The one-dimensional soft-Coulomb model of [H–He–H–H]²⁺

Three electrons on a continuous line repel by w(r) = 1/√(r² + 1), in atomic units. Fixed nuclei of charges 1, 2, 1 and 1 at x = −4.5, −1.5, 1.5 and 4.5 attract each with v(x) = −1/√((x + 4.5)² + 1) − 2/√((x + 1.5)² + 1) − 1/√((x − 1.5)² + 1) − 1/√((x − 4.5)² + 1). E is the lowest doublet, and E′ the lowest quartet. Nuclear repulsion is not included.

Bounds, including those on v and orbital energies, are rounded outwards (lower ones down, upper ones up). Gaps come from the printed numbers.

Cutting the line at ±12 with Neumann conditions can only lower E, and v ≥ −0.457 outside. With one, two or three electrons out there, their repulsion dropped and the rest bounded as below, the energy is at least −4.008 − 0.457 = −4.465, −2.333 − 2 × 0.457 = −3.247 or −3 × 0.457 = −1.371. So a lower bound for |x| < 12 holds on the whole line, up to −4.465.

At the nuclei, v(−4.5) = −1 − 2/√10 − 1/√37 − 1/√82 = −1.907, v(−1.5) = −1/√10 − 2 − 1/√10 − 1/√37 = −2.797, v(1.5) = −1/√37 − 2/√10 − 1 − 1/√10 = −2.113 and v(4.5) = −1/√82 − 2/√37 − 1/√10 − 1 = −1.755. Inside the cuts, orbitals 1 to 4 have energies of at least −2.333, −1.864, −1.647, −1.448. Dropping w gives E ≥ −2 × 2.333 − 1.864 = −6.530.

A preliminary trial state gives E ≤ −5.19. Bazley's inequality w ≥ P[P(w + c)⁻¹P]⁻¹P − c holds for any projection P and shift c > 0. If P keeps the orbital products with energy under the cutoff −5.19 + 3c, all others stay at or above −5.19, and a finite matrix gives the bound. Projected singly, the pairs in the orbitals (1,1,2), even or odd under exchange, would trade means for harmonic means:
pair | number | ⟨w⟩ | 1/⟨1/(w + 0.05)⟩ − 0.05
(1,1) even | 1 | 0.722 | 0.645
(1,2) odd | 1.5 | 0.455 − 0.073 ≈ 0.382 | 0.335
(1,2) even | 0.5 | 0.455 + 0.073 ≈ 0.528 | 0.425
First order is about −6.530 + 0.722 + 1.5 × 0.382 + 0.5 × 0.528 ≈ −4.971. The cutoff −5.04 keeps 27 doublets and gives −5.218. The best trial state's main configurations in the first eight orbitals have these uncertified weights.
orbitals | energy | in that matrix's lowest state | in the best trial state
(1,1,2) | −2 × 2.333 − 1.864 = −6.530 | 0.5295 | 0.5155
(1,1,4) | −2 × 2.333 − 1.448 = −6.114 | 0.2056 | 0.2099
(1,1,3) | −2 × 2.333 − 1.647 = −6.313 | 0.1715 | 0.1608
(1,2,3) | −2.333 − 1.864 − 1.647 = −5.844 | 0.0574 | 0.0665
(1,3,4) | −2.333 − 1.647 − 1.448 = −5.428 | 0.0121 | 0.0160
(1,3,3) | −2.333 − 2 × 1.647 = −5.627 | 0.0059 | 0.0064
(1,2,4) | −2.333 − 1.864 − 1.448 = −5.645 | 0.0038 | 0.0049
all others | – | 0.0142 | 0.0200

Rayleigh–Ritz with walls at ±12 gives upper bounds, and gaps are relative to w's effect, 1.33.
c | cutoff | Neumann states | lower | upper | gap | time
0.05 | −5.04 | 27 | −5.218 | −5.193 | 1.9% | 90 ms
0.3 | −4.29 | 84 | −5.2056 | −5.1992 | 0.48% | 0.12 s
0.7 | −3.09 | 317 | −5.2024 | −5.2007 | 0.13% | 0.28 s
1.5 | −0.69 | 1460 | −5.20140 | −5.20116 | 0.018% | 2.5 s
So −5.20140 ≤ E ≤ −5.20116. Removing electrons in turn (the least spin is lowest, by Lieb–Mattis) leaves [H–He–H–H]³⁺ in [−4.00724, −4.00723], costing 1.19392 to 1.19417, then [H–He–H–H]⁴⁺ in [−2.33270, −2.33269], costing 1.67453 to 1.67455.

The same method encloses the other state.
state | bound without w (inside the cuts) | main orbitals and weight | lower | upper | minus E
lowest quartet | −5.844 | (1,2,3), 78% | −4.943215 | −4.943170 | [0.257945, 0.258230]

Moving the four nuclei gives:
spacings | nuclear repulsion | that plus E | E′ − E
2, 2, 2 | 5w(2) + 3w(4) + w(6) = 3.1281 | [−3.00020, −2.99932] | [0.44648, 0.44763]
2.5, 2.5, 2.5 | 5w(2.5) + 3w(5) + w(7.5) = 2.5775 | [−3.03349, −3.03275] | [0.32688, 0.32778]
3, 3, 3 | 5w(3) + 3w(6) + w(9) = 2.184767 | [−3.01664, −3.01639] | [0.257945, 0.258230]
3.5, 3.5, 3.5 | 5w(3.5) + 3w(7) + w(10.5) = 1.8927 | [−2.9855, −2.9839] | [0.21280, 0.21472]
4.5, 4.5, 4.5 | 5w(4.5) + 3w(9) + w(13.5) = 1.4898 | [−2.9256, −2.9236] | [0.15659, 0.15867]
So along this path the total has a local minimum between (2, 2, 2) and (3, 3, 3).